Stability against breakup of charges (+1, −1, −2, +3, −1) of masses (5, 2, 2, 1.5, 1) in a plane

Five point charges move in a continuous plane, with H = Σ pᵢ²/2mᵢ + Σᵢ<ⱼ qᵢqⱼ/rᵢⱼ and ħ = 1. Particles 1 to 5 have charges +1, −1, −2, +3, −1 and masses 5, 2, 2, 1.5, 1. E is the bottom of the spectrum, at zero total momentum. Labels such as 12 name groups of particles. Is there a bound state, and by how much?

All bounds are rounded outwards (lower ones down, upper ones up), with T rounded up. Percentages come from the printed numbers and, except the first trial function's, are rounded down.

By the HVZ theorem the continuum starts at the lowest breakup into two fragments. A trial energy proves binding only against lower bounds on those. A fragment with no attraction counts as 0, and a pair with attraction −g/r and ν = 1/mᵢ + 1/mⱼ has −2g²/ν. Triples are bounded below by a verified local energy (Barta) or by their pairs, and quadruples by a splitting into triples. Upper bounds come from Gaussians or from their own breakups. Rounded outwards:
12: g = 1, ν = 0.7, energy [−2.858, −2.857]
13: g = 2, ν = 0.7, energy [−11.429, −11.428]
15: g = 1, ν = 1.2, energy [−1.667, −1.666]
24: g = 3, ν = 7/6, energy [−15.429, −15.428]
34: g = 6, ν = 7/6, energy [−61.715, −61.714]
45: g = 3, ν = 5/3, energy −10.8
123: [−11.450, −11.428], not shown to be below its pair 13
124: [−15.454, −15.428], not shown to be below its pair 24
125: [−2.874, −2.861], at least 0.10% below its pair 12
134: [−61.824, −61.714], not shown to be below its pair 34
135: [−11.451, −11.428], not shown to be below its pair 13
145: [−10.816, −10.800], not shown to be below its pair 45
234: [−65.384, −65.128], at least 5.5% below its pair 34
245: [−22.246, −22.177], at least 43% below its pair 24
345: [−63.883, −63.571], at least 3.0% below its pair 34
1234: [−67.810, −65.533]
1235: [−11.449, −11.428]
1245: [−22.371, −22.177]
1345: [−65.366, −63.830]
2345: [−66.053, −65.137]

The breakups are:
fragments | their charges | energy
234 + 15 | 0, 0 | [−67.051, −66.794]
345 + 12 | 0, 0 | [−66.741, −66.428]
1234 + 5 | +1, −1 | [−67.810, −65.533]
2345 + 1 | −1, +1 | [−66.053, −65.137]
125 + 34 | −1, +1 | [−64.589, −64.575]
1345 + 2 | +1, −1 | [−65.366, −63.830]
134 + 25 | +2, −2 | [−61.824, −61.714]
245 + 13 | +1, −1 | [−33.675, −33.605]
135 + 24 | −2, +2 | [−26.880, −26.856]
123 + 45 | −2, +2 | [−22.250, −22.228]
1245 + 3 | +2, −2 | [−22.371, −22.177]
124 + 35 | +3, −3 | [−15.454, −15.428]
1235 + 4 | −3, +3 | [−11.449, −11.428]
145 + 23 | +3, −3 | [−10.816, −10.800]
235 + 14 | −4, +4 | 0
The threshold is in [−67.810, −66.794]. If the lowest breakup has oppositely charged fragments, their 1/r tail binds them. So it's enough to get below the breakups whose fragments aren't oppositely charged, which lie at or above −67.051 (234 + 15).

A first trial function is exp(−Σ aᵢⱼrᵢⱼ²), with a₁₂ = 3.2, a₁₃ = 0.086, a₁₅ = 0.049, a₂₄ = 0.070, a₃₄ = 41, a₄₅ = 0.58 and the rest zero. Its kinetic energy is Σaν ≈ (3.2 × 0.7 + 0.086 × 0.7 + 0.049 × 1.2 + 0.070 × 7/6 + 41 × 7/6 + 0.58 × 5/3) ≈ 51.2. Each ⟨1/r⟩ is √(2π/Ω), where Ω is the pair's resistance in a network of conductances aᵢⱼ: Ω₁₂ = 0.3081, Ω₁₃ = 5.016, Ω₁₄ = 5.012, Ω₁₅ = 5.852, Ω₂₃ = 5.110, Ω₂₄ = 5.106, Ω₂₅ = 5.962, Ω₃₄ = 0.02436, Ω₃₅ = 1.643, Ω₄₅ = 1.620. The potential energy is −4.516 − 2 × 1.119 + 3 × 1.120 − 1.036 + 2 × 1.109 − 3 × 1.109 + 1.027 − 6 × 16.06 + 2 × 1.956 − 3 × 1.969 ≈ −102.9. The total, about −51.7, is 24% short of −67.810.

Sums of such Gaussians, with every aᵢⱼ locally optimized as a random search adds terms, under a growing cap on their widths, give in ball arithmetic the upper bounds U. Margins are relative, and rounded down.
Gaussians | U | margin below −67.810 | below −66.794 (no proof) | seconds
1 | −51.7 | −23.8% | −22.6% | 0.09
4 | −64.8 | −4.44% | −2.99% | 0.5
12 | −66.3 | −2.23% | −0.740% | 1.3
35 | −66.710 | −1.63% | −0.126% | 2.4
100 | −67.480 | −0.487% | 1.02% | 5.1
300 | −67.562 | −0.366% | 1.14% | 25

U first passes −67.051 with 100 Gaussians, so the system is bound. But U doesn't get below −67.810, so no least binding energy is proved. A separate splitting of H into triples gives E ≥ −72.82, so the binding energy is at most 6.03.

In the last trial state (⟨1/r⟩ is rounded so as to raise the energy, and ⟨r⟩ is uncertified):
pairs | qᵢqⱼ | ⟨1/r⟩ | ⟨r⟩ | ⟨r⟩ of the pair alone
12 | −1 | 4.5647 | 0.446 | 0.350
13 | −2 | 3.2448 | 0.534 | 0.175
14 | +3 | 2.8932 | 0.538 | –
15 | −1 | 3.1769 | 0.599 | 0.600
23 | +2 | 4.6855 | 0.397 | –
24 | −3 | 5.5441 | 0.390 | 0.194
25 | +1 | 2.3155 | 0.702 | –
34 | −6 | 20.143 | 0.100 | 0.0972
35 | +2 | 2.9441 | 0.626 | –
45 | −3 | 3.2192 | 0.623 | 0.278
Its potential energy is thus V ≤ −135.12, and its kinetic energy is found to be T ≤ 3.9703/m₁ + 5.9846/m₂ + 52.027/m₃ + 53.763/m₄ + 1.9217/m₅. For other masses the same state, best dilated, gives E ≤ −V²/(4T). That proves binding if it's below each breakup whose fragments don't have opposite charges, since a 1/r tail binds any that do. For a fragment of three or more, lighter particles keep the lower bound, and ones f times as heavy at worst multiply it by f. For example:
change | T | E ≤ | those breakups ≥ | verdict
m₁ × 0.8 | 67.763 | −67.35 | −66.99 (15 + 234) | bound
m₁ × 1.25 | 67.405 | −67.71 | −67.11 (15 + 234) | bound
m₂ × 0.8 | 68.312 | −66.81 | −67.06 (15 + 234) | undecided
m₂ × 1.25 | 66.966 | −68.15 | −83.40 (15 + 234) | undecided
m₃ × 0.8 | 74.067 | −61.62 | −67.06 (15 + 234) | undecided
m₃ × 1.25 | 62.361 | −73.19 | −83.40 (15 + 234) | undecided
m₄ × 0.8 | 76.525 | −59.64 | −67.06 (15 + 234) | undecided
m₄ × 1.25 | 60.396 | −75.57 | −83.40 (15 + 234) | undecided
m₅ × 0.8 | 68.044 | −67.07 | −66.77 (15 + 234) | bound
m₅ × 1.25 | 67.180 | −67.94 | −82.72 (12 + 345) | undecided